Binary alloy on the triangular lattice, with V₁, V₂, V₃ and V₅

The infinite triangular lattice consists of the integer points (x, y), with metric R² = x² + xy + y². Each site has an occupation n = 0 or 1, and H = Σ V nᵢnⱼ, counting each pair once, with couplings labelled by symmetry class. A solute atom has n = 1, and a host atom n = 0.

class | R² | example | pairs per site
1 | 1 | (0,0) to (1,0) | 3
2 | 3 | (0,0) to (1,1) | 3
3 | 4 | (0,0) to (2,0) | 3
5 | 9 | (0,0) to (3,0) | 3

Bound the least energy per site E₀ at each concentration θ from 0 to 1/2, for (V₁, V₂, V₃, V₅) = (5, −2, −1, −1), (5, 1, −2, −1), (6, 1, 1, 1), (3, −2, −1, 1), (3, 1, 1, −1) and (5, 3, 1, −2).

With spatial averages θ = ⟨n⟩ and P = ⟨nᵢnⱼ⟩, the energy per site is E = 3V₁P₁ + 3V₂P₂ + 3V₃P₃ + 3V₅P₅. An inequality that holds in every state of a small cluster can be averaged over all the cluster's symmetry images. That makes it a linear constraint on these moments in any configuration, periodic or not. Below, a, b, c, … are the values on a cluster's sites, in order, and brackets give the classes of their pairs. Coexisting domains of two structures attain the chord between their points (θ, E). Kanamori's method proves a chord to be E₀ by writing E minus the chord as a sum of nonnegative terms.

For (5, −2, −1, −1), E = 15P₁ − 6P₂ − 3P₃ − 3P₅. A search of periodic cells suggests these structures, with moments (θ, P₁, P₂, P₃, P₅):
I: the pure host; (0, 0, 0, 0, 0); E = 0
II: solute atoms only where x − y ≡ 0 mod 3 (3-site √3×√3 cell); (1/3, 0, 1/3, 0, 1/3); E = −3
III: host atoms only where x − y ≡ 0 mod 3 (3-site √3×√3 cell); (2/3, 1/3, 2/3, 1/3, 2/3); E = −2

On the triangle a (0,0), b (3,0), c (1,1) [ac, bc in class 2; ab in 5], the integer N = a+b−c has ⟨N⟩ = θ and ⟨N²⟩ = 3θ − 4P₂ + 2P₅, so N(N−1) ≥ 0 gives L₁ = θ − 2P₂ + P₅ ≥ 0.
On the straight row a (0,0), b (1,0), c (3,0) [ab in 1; bc in 3; ac in 5], (a+b−c)(a+b−c−1) ≥ 0 gives L₂ = θ + P₁ − P₃ − P₅ ≥ 0.
Chord I–II is exact, as E + 9θ = 3L₁ + 6L₂ + 9P₁ + 3P₃ ≥ 0.
On (0,0), (3,0) [in class 5], L₃ = ⟨a(1−b)⟩ = θ − P₅ ≥ 0.
On (0,0), (1,0), (0,1) [all pairs in class 1], (a+b+c−1)(a+b+c−2) ≥ 0 gives L₄ = 1 − 3θ + 3P₁ ≥ 0.
Chord II–III is exact, as E − (3θ − 4) = 3L₁ + 3L₂ + 3L₃ + 4L₄ ≥ 0.

A linear program at fixed θ also bounds E₀, starting from the range that the one-site moment leaves each term alone (Fréchet's inequalities). The table gives its bound at the θ of II as larger clusters are admitted, and the gap there, relative to the 10/3 by which II beats a random arrangement with the same θ, which has E = 1/3.

θ | 1/3 | gap
each term alone (Fréchet) | −4 | 30%
plus L on ≤ 3 sites | −3 | 0

For (5, 1, −2, −1), E = 15P₁ + 3P₂ − 6P₃ − 3P₅. The candidates are:
I: θ = 0, E = 0
IV: solute atoms only at (0,0), with periods (2,0), (0,2) (4-site 2×2 cell); (1/4, 0, 0, 1/4, 0); E = −3/2
V: solute atoms only where y ≡ 0 mod 2 (2-site cell); (1/2, 1/6, 1/6, 1/2, 1/6); E = −1/2

Chord I–IV is exact, as E + 6θ = 6L₂ + 9P₁ + 3P₂ + 3P₅ ≥ 0.
On (0,0), (2,0) [in class 3], L₅ = ⟨b(1−a)⟩ = θ − P₃ ≥ 0.
On the centred triangle a (1,−1), b (−1,0), c (0,0), d (0,1) [ac, bc, cd in 1; ab, ad, bd in 2], N = a+b+c+d has ⟨N⟩ = 4θ and ⟨N²⟩ = 4θ + 6P₁ + 6P₂, so (N−1)(N−2) ≥ 0 gives L₆ = 1 − 4θ + 3P₁ + 3P₂ ≥ 0.
On the rhombus a (0,0), b (1,0), c (0,1), d (1,1) [ab, ac, bc, bd, cd in 1; ad in 2], N = a+b+c+d has ⟨N⟩ = 4θ and ⟨N²⟩ = 4θ + 10P₁ + 2P₂, so (N−1)(N−2) ≥ 0 gives L₇ = 1 − 4θ + 5P₁ + P₂ ≥ 0.
Chord IV–V is exact, as E − (4θ − 5/2) = 3L₂ + 3L₅ + (1/4)L₆ + (9/4)L₇ ≥ 0.
The formation energies E − 9θ are −15/4 (IV) and −5 (V). At θ = 1/2 the linear program's bound, with Fréchet's inequalities always kept, drops from −1/2 to −3/2 without L₂ and −3/5 without L₆. No other single L matters there.

For (6, 1, 1, 1), E = 18P₁ + 3P₂ + 3P₃ + 3P₅. The candidates are:
I: θ = 0, E = 0
VI: solute atoms only where 2x − y ≡ 0 mod 7 (7-site √7×√7 cell); (1/7, 0, 0, 0, 0); E = 0
VII: solute atoms only where x − y ≡ 0 mod 5 (5-site cell); (1/5, 0, 1/15, 0, 0); E = 1/5
VIII: solute atoms only where x − y ≡ 0 mod 4 (4-site cell); (1/4, 0, 1/12, 1/12, 0); E = 1/2
IX: solute atoms only at (0,0), (3,0), (1,1), (0,2), (2,2), (2,3), with periods (4,0), (0,4) (16-site 4×4 cell); (3/8, 1/16, 3/16, 1/8, 1/16); E = 9/4
X: solute atoms only where x − y ≡ 0, 1 mod 4 (4-site cell); (1/2, 1/6, 1/3, 1/6, 1/6); E = 5

Chord I–VI is exact, as E = 18P₁ + 3P₂ + 3P₃ + 3P₅ ≥ 0.
On the centred hexagon a (1,0), b (2,0), c (0,1), d (1,1), e (2,1), f (0,2), g (1,2) [ab, ac, ad, bd, be, cd, cf, de, df, dg, eg, fg in 1; ae, af, bc, bg, cg, ef in 2; ag, bf, ce in 3], N = a+b+c+d+e+f+g has ⟨N⟩ = 7θ and ⟨N²⟩ = 7θ + 24P₁ + 12P₂ + 6P₃, so (N−1)(N−2) ≥ 0 gives L₈ = 1 − 7θ + 12P₁ + 6P₂ + 3P₃ ≥ 0.
Chord VI–VII is exact, as E − ((7/2)θ − 1/2) = (1/2)L₈ + 12P₁ + (3/2)P₃ + 3P₅ ≥ 0.
On the centred triangle a (0,0), b (3,0), c (1,1), d (0,3) [ac, bc, cd in 2; ab, ad, bd in 5], N = a+b−c+d has ⟨N⟩ = 2θ and ⟨N²⟩ = 4θ − 6P₂ + 6P₅, so N(N−1) ≥ 0 gives L₉ = θ − 3P₂ + 3P₅ ≥ 0.
Chord VII–VIII is exact, as E − (6θ − 1) = L₈ + L₉ + 6P₁ ≥ 0.
On the sites of L₈, N = a+b+c+2d+e+f+g has ⟨N⟩ = 8θ and ⟨N²⟩ = 10θ + 36P₁ + 12P₂ + 6P₃, so (N−2)(N−3) ≥ 0 gives L₁₀ = 1 − 5θ + 6P₁ + 2P₂ + P₃ ≥ 0.
Chord VIII–IX is exact, as E − (14θ − 3) = L₉ + 3L₁₀ ≥ 0.
On the sites of L₈, N = a+b+c+2d+e+f+g has ⟨N⟩ = 8θ and ⟨N²⟩ = 10θ + 36P₁ + 12P₂ + 6P₃, so (N−3)(N−4) ≥ 0 gives L₁₁ = 6 − 23θ + 18P₁ + 6P₂ + 3P₃ ≥ 0.
Chord IX–X is exact, as E − (22θ − 6) = L₉ + L₁₁ ≥ 0.
The formation energies E − 27θ are −27/7 (VI), −26/5 (VII), −25/4 (VIII), −63/8 (IX) and −17/2 (X). At θ = 1/2 the linear program's bound drops from 5 to 19/4 without L₉ and 4 without L₁₁. No other single L matters there.

For (3, −2, −1, 1), E = 9P₁ − 6P₂ − 3P₃ + 3P₅. The candidates are:
I: θ = 0, E = 0
XI: solute atoms only where x − y ≡ 0, 3 mod 7 (7-site cell); (2/7, 0, 4/21, 1/21, 2/21); E = −1
XII: solute atoms only where x − y ≡ 0, 2, 4 mod 7 (7-site cell); (3/7, 2/21, 5/21, 5/21, 2/21); E = −1
XIII: solute atoms only where x − y ≡ 0, 1, 3, 5, 8, 10 mod 12 (12-site cell); (1/2, 1/6, 1/3, 5/18, 1/6); E = −5/6

On a (1,−1), b (−1,0), c (0,0), d (1,0), e (2,0), f (0,1) [ac, ad, bc, cd, cf, de, df in 1; ab, ae, af, bf, ef in 2; bd, ce in 3; be in 5], N = a−b+c+d−e+f has ⟨N⟩ = 2θ and ⟨N²⟩ = 6θ + 6P₁ − 6P₂ − 4P₃ + 2P₅, so N(N−1) ≥ 0 gives L₁₂ = 2θ + 3P₁ − 3P₂ − 2P₃ + P₅ ≥ 0.
Chord I–XI is exact, as E + (7/2)θ = (1/2)L₉ + (3/2)L₁₂ + (9/2)P₁ ≥ 0.
On a (0,−1), b (2,−1), c (−1,0), d (0,0), e (1,0), f (2,0), g (0,1), k (−1,2), l (0,2), add these lines, whose means follow the arrows:
  ac + ad + be + bf + cd + ef + gk + gl + kl → 9P₁
  −(ae + bd + cg + dk + el + fg) → −6P₂
  −(ab + ck + fl) → −3P₃
  al + bk + cf → 3P₅
Over 2⁹ states the least sum is −1, so L₁₃ = 1 + 9P₁ − 6P₂ − 3P₃ + 3P₅ ≥ 0.
Chord XI–XII is exact, as E + 1 = L₁₃ ≥ 0.
On a (0,0), b (1,0), c (2,0), d (3,0), e (0,1), f (1,1), g (2,1), add:
  ae + be + bf + cf + cg + dg → 6P₁
  −(af + bg + ce + df) → −4P₂
  −(ac + bd + eg) → −3P₃
  ad → P₅
Over 2⁷ states the least sum is −1, so L₁₄ = 1 + 6P₁ − 4P₂ − 3P₃ + P₅ ≥ 0.
Chord XII–XIII is exact, as E − ((7/3)θ − 2) = L₄ + (2/3)L₉ + L₁₄ ≥ 0.
The formation energies E − 3θ are −13/7 (XI), −16/7 (XII) and −7/3 (XIII). At θ = 1/2 the linear program's bound drops from −5/6 to −7/8 without L₄, −1 without L₉ and −1 without L₁₄. No other single L matters there.

For (3, 1, 1, −1), E = 9P₁ + 3P₂ + 3P₃ − 3P₅. The candidates are:
I: θ = 0, E = 0
XIV: solute atoms only at (0,0), with periods (3,0), (0,3) (9-site 3×3 cell); (1/9, 0, 0, 0, 1/9); E = −1/3
XV: solute atoms only at (0,0), (1,1), with periods (3,0), (0,3) (9-site 3×3 cell); (2/9, 0, 1/9, 0, 2/9); E = −1/3
II: θ = 1/3, E = 0
XVI: solute atoms only at (0,0), (2,0), (1,1), (2,2), with periods (3,0), (0,3) (9-site 3×3 cell); (4/9, 1/9, 1/3, 1/9, 4/9); E = 1
XVII: host atoms only at (0,0), (2,0), (1,1), (2,2), with periods (3,0), (0,3) (9-site 3×3 cell); (5/9, 2/9, 4/9, 2/9, 5/9); E = 7/3

Chord I–XIV is exact, as E + 3θ = 3L₃ + 9P₁ + 3P₂ + 3P₃ ≥ 0.
On a (1,−1), b (2,−1), c (0,0), d (1,0), e (2,0), f (0,1), g (1,1), k (2,1), l (0,2), m (1,2), add:
  2(a + m) − 2(b + c + d + e + f + g + k + l) → −12θ
  3(ab + ac + ad + gm + km + lm) + 2(bd + be + cd + cf + de + df + dg + eg + ek + fg + fl + gk + gl) → 44P₁
  2(bc + bg + cg + dk + dl + ef + kl) + ae + af + em + fm → 18P₂
  2(bf + bk + ce + cl + el + fk) − (ag + dm) → 10P₃
  −6am → −6P₅
  2(bl + ck) − (ak + al + bm + cm) → 0, in a further class 4, with R² = 7
Over 2¹⁰ states the least sum is −2, so L₁₅ = 1 − 6θ + 22P₁ + 9P₂ + 5P₃ − 3P₅ ≥ 0.
Chord XIV–XV is exact, as E + 1/3 = 2L₃ + (1/3)L₁₅ + (5/3)P₁ + (4/3)P₃ ≥ 0.
On a (0,0), b (1,0), c (2,0), d (0,1), e (1,1), f (0,2) [ab, ad, bc, bd, be, ce, de, df, ef in 1; ae, bf, cd in 2; ac, af, cf in 3], N = a+b+c+d+e+f has ⟨N⟩ = 6θ and ⟨N²⟩ = 6θ + 18P₁ + 6P₂ + 6P₃, so (N−1)(N−2) ≥ 0 gives L₁₆ = 1 − 6θ + 9P₁ + 3P₂ + 3P₃ ≥ 0.
Chord XV–II is exact, as E − (3θ − 1) = 3L₃ + L₁₆ ≥ 0.
On the sites of L₁₆, N = a+b+c+d+e+f has ⟨N⟩ = 6θ and ⟨N²⟩ = 6θ + 18P₁ + 6P₂ + 6P₃, so (N−2)(N−3) ≥ 0 gives L₁₇ = 1 − 4θ + 3P₁ + P₂ + P₃ ≥ 0.
Chord II–XVI is exact, as E − (9θ − 3) = 3L₃ + 3L₁₇ ≥ 0.
On the sites of L₂, (b+c−a)(b+c−a−1) ≥ 0 gives L₁₈ = θ − P₁ + P₃ − P₅ ≥ 0.
On the sites of L₁₅, add:
  −8(b + c + d + e + f + g + k + l) → −64θ
  3(ab + ac + km + lm) + 2(bd + be + cd + cf + de + df + dg + eg + ek + fg + fl + gk + gl) + ad + gm → 40P₁
  2(bc + bg + cg + dk + dl + ef + kl) + ae + af + em + fm → 18P₂
  2(bf + bk + ce + cl + el + fk) + ag + dm → 14P₃
  −8am → −8P₅
  2(bl + ck) − (ak + al + bm + cm) → 0, in class 4
Over 2¹⁰ states the least sum is −20, so L₁₉ = 10 − 32θ + 20P₁ + 9P₂ + 7P₃ − 4P₅ ≥ 0.
Chord XVI–XVII is exact, as E − (12θ − 13/3) = L₃ + L₄ + (2/3)L₁₈ + (1/3)L₁₉ ≥ 0.
The formation energies E − 12θ are −5/3 (XIV), −3 (XV), −4 (II), −13/3 (XVI) and −13/3 (XVII).

For (5, 3, 1, −2), E = 15P₁ + 9P₂ + 3P₃ − 6P₅. The candidates are:
I: θ = 0, E = 0
XIV: θ = 1/9, E = −2/3
XVIII: solute atoms only at (0,0), (2,0), with periods (3,0), (0,3) (9-site 3×3 cell); (2/9, 1/27, 0, 1/27, 2/9); E = −2/3
XIX: solute atoms only where y ≡ 0 mod 3 (3-site cell); (1/3, 1/9, 0, 1/9, 1/3); E = 0
XX: solute atoms only at (0,0), (2,0), (1,1), (0,2), with periods (3,0), (0,3) (9-site 3×3 cell); (4/9, 5/27, 1/9, 5/27, 4/9); E = 5/3
XXI: host atoms only at (0,0), (1,0), (2,0), (2,1), with periods (3,0), (0,3) (9-site 3×3 cell); (5/9, 8/27, 2/9, 8/27, 5/9); E = 4

Chord I–XIV is exact, as E + 6θ = 6L₃ + 15P₁ + 9P₂ + 3P₃ ≥ 0.
Chord XIV–XVIII is exact, as E + 2/3 = (1/3)L₂ + (11/3)L₃ + (2/3)L₁₅ + 3P₂ ≥ 0.
On the sites of L₁₅, add:
  2(a + m) − 4(b + c + d + e + f + g + k + l) → −28θ
  3(ab + ac + km + lm) + 2(ad + bd + be + cd + cf + de + df + dg + eg + ek + fg + fl + gk + gl + gm) → 42P₁
  2(bc + bg + cg + dk + dl + ef + kl) + ae + af + em + fm → 18P₂
  2(bf + bk + ce + cl + el + fk) → 12P₃
  −8am → −8P₅
  2(bl + ck) − (ak + al + bm + cm) → 0, in class 4
Over 2¹⁰ states the least sum is −6, so L₂₀ = 3 − 14θ + 21P₁ + 9P₂ + 6P₃ − 4P₅ ≥ 0.
Chord XVIII–XIX is exact, as E − (6θ − 2) = L₂ + (7/3)L₃ + (2/3)L₂₀ + 3P₂ ≥ 0.
On (2,0), (0,1), (1,2) [all pairs in class 2], (a+b+c−1)(a+b+c−2) ≥ 0 gives L₂₁ = 1 − 3θ + 3P₂ ≥ 0.
On the sites of L₁₅, add:
  a + m − 6(b + c + d + e + f + g + k + l) → −46θ
  3(ab + ac + km + lm) + 2(bd + be + cd + cf + de + df + dg + eg + ek + fg + fl + gk + gl) + ad + gm → 40P₁
  2(bc + bg + cg + dk + dl + ef + kl) + ae + af + em + fm → 18P₂
  2(bf + bk + ce + cl + el + fk) + ag + dm → 14P₃
  −8am → −8P₅
  2(bl + ck) − (ak + al + bm + cm) → 0, in class 4
Over 2¹⁰ states the least sum is −12, so L₂₂ = 6 − 23θ + 20P₁ + 9P₂ + 7P₃ − 4P₅ ≥ 0.
Chord XIX–XX is exact, as E − (15θ − 5) = (5/3)L₂ + (5/3)L₃ + L₂₁ + (2/3)L₂₂ ≥ 0.
Chord XX–XXI is exact, as E − (21θ − 23/3) = (5/3)L₂ + (5/3)L₃ + (2/3)L₁₉ + L₂₁ ≥ 0.
The formation energies E − 21θ are −3 (XIV), −16/3 (XVIII), −7 (XIX), −23/3 (XX) and −23/3 (XXI). At θ = 4/9 the linear program's bound drops from 5/3 to 95/66 without L₂ and 3/2 without L₂₁. No other single L matters there.

The searches whose results were kept took 1 s.